Quantum Max Cut on a triangulated polyhedron with 9 vertices, with weights

On 9 qubits, hᵢⱼ = (1 − SWAPᵢⱼ)/2 projects on a singlet. Bound the top eigenvalue λ of Σ w hᵢⱼ over the 21 edges:
w = 2 on 1–4, 2–5, 3–6, 4–7, 5–8, 6–9
w = 1 on 1–2, 1–3, 1–5, 2–3, 2–6, 3–4, 4–5, 4–6, 4–8, 5–6, 5–9, 6–7, 7–8, 7–9, 8–9

Bounds are rounded outwards (lower ones down, upper ones up). Percentages come from the printed bounds, and the share of λ that the matching achieves is rounded down.

Any state's score bounds λ from below. A maximum cut, {1,3,5,7,9} | {2,4,6,8}, misses 1–3, 1–5, 2–6, 4–6, 4–8, 5–9, 7–9, and scores 20/2 as a product state. Singlets on the matching 1–2, 4–7, 5–8, 6–9 leave 1/4 on the other edges, and score 7 + 20/4 = 12.

From above, a star of d edges has Σh ≤ (d+1)/2, so the positive parts of 2⟨h⟩ − 1 form a fractional matching. Its dual, yᵢ + yⱼ ≥ w with y = 3/2 on {4,5,6} and 1/2 on {1,2,3,7,8,9}, gives λ ≤ (27 + 7.5)/2 = 17.25.

Squares of Hermitian operators are nonnegative, and expand by h² = h and {hᵢⱼ, hᵢₖ} = (hᵢⱼ + hᵢₖ − hⱼₖ)/2. Images are under the 6 symmetries generated by (1 2 3)(4 5 6)(7 8 9) and (1 7)(2 9)(3 8)(5 6).
  (4 − 2(h₁₄ + h₄₇) − (h₄₅ + h₄₆))² = 16 − 8(h₁₄ + h₄₇) − 4.5(h₄₅ + h₄₆) − (h₁₅ + h₁₆ + h₅₇ + h₆₇) − 2h₁₇ − 0.5h₅₆, weight 1, 3 images
  (5 − 3(h₁₄ + h₄₇) − (h₄₅ + h₄₆))² = 25 − 13.5(h₁₄ + h₄₇) − 5.5(h₄₅ + h₄₆) − 1.5(h₁₅ + h₁₆ + h₅₇ + h₆₇) − 4.5h₁₇ − 0.5h₅₆, weight 7, 3 images
  (3 − 2(h₁₂ + h₁₃ + h₂₃))² = 9 − 6(h₁₂ + h₁₃ + h₂₃), weight 2, 2 images
  (3 − 2(h₁₂ + h₁₅ + h₂₅))² = 9 − 6(h₁₂ + h₁₅ + h₂₅), weight 13, 6 images
The weighted sum is ≥ 0, with constant 3×16 + 3×7×25 + 2×2×9 + 6×13×9 = 1311. Dropping non-edges, each coefficient of −h should reach 90w:
  1–2, 1–3, 2–3, 7–8, 7–9, 8–9: 2×6 + 13×6 = 90
  1–4, 2–5, 3–6, 4–7, 5–8, 6–9: 8 + 7×13.5 + 13×6 = 180.5
  1–5, 2–6, 3–4, 4–8, 5–9, 6–7: 1 + 7×1.5 + 13×6 = 89.5, short by 0.5 each
  4–5, 4–6, 5–6: 2×4.5 + 0.5 + 2×7×5.5 + 7×0.5 = 90
Since h ≤ 1, λ ≤ (1311 + 3)/90 = 14.6.

Diagonalization certifies 13.45561 ≤ λ ≤ 13.45562. Measured from the lower end, the stars are 28% off and these squares 8.5%. At level k of a hierarchy, a semidefinite program finds the best sum of squares of degree-k polynomials in Paulis or swaps:
  Pauli level 1 (8 moments): λ ≤ 17.9193, 33% off
  swap level 1 (80 moments): λ ≤ 13.8316, 2.8% off
  Pauli level 2 (80 moments): λ ≤ 13.6967, 1.8% off
  swap level 1 plus products of two edges (325 moments, 0.7 s): λ ≤ 13.45562, <0.001% off

Uncertified ⟨h⟩ at swap level 1 (in brackets, one of several top eigenstates, symmetrized), for one edge of each symmetry class: 0.48 (0.42) on 1–2, 0.71 (0.72) on 1–4, 0.24 (0.22) on 1–5, 0.34 (0.34) on 4–5. The relaxation puts 12.299 on the 36 pairs within {1…9}, where a total spin ≥ 1/2 allows (9 − 1)(9 + 3)/8 = 12. That constraint alone gives 13.7142, closing 31% of the gap.

Total spin 9/2 scores 0. For each lower total spin S, the top eigenvalue, and its bound from swap level 1 with ⟨hS²⟩ = S(S+1)⟨h⟩ imposed:
  S = 7/2, irrep [8,1], dimension 9 − 1 = 8: x/2 ≈ 5.186, where x² − 15x + 48 = 0; bound 5.290
  S = 5/2, irrep [7,2], dimension 36 − 9 = 27: 9.305; bound 9.619
  S = 3/2, irrep [6,3], dimension 84 − 36 = 48: 12.528; bound 12.674
  S = 1/2, irrep [5,4], dimension 126 − 84 = 42: 13.456; bound 13.704
Only S = 1/2 has a bound reaching λ.

By the printed squares alone, the matching achieves 12/14.6 ≥ 82.1% of λ.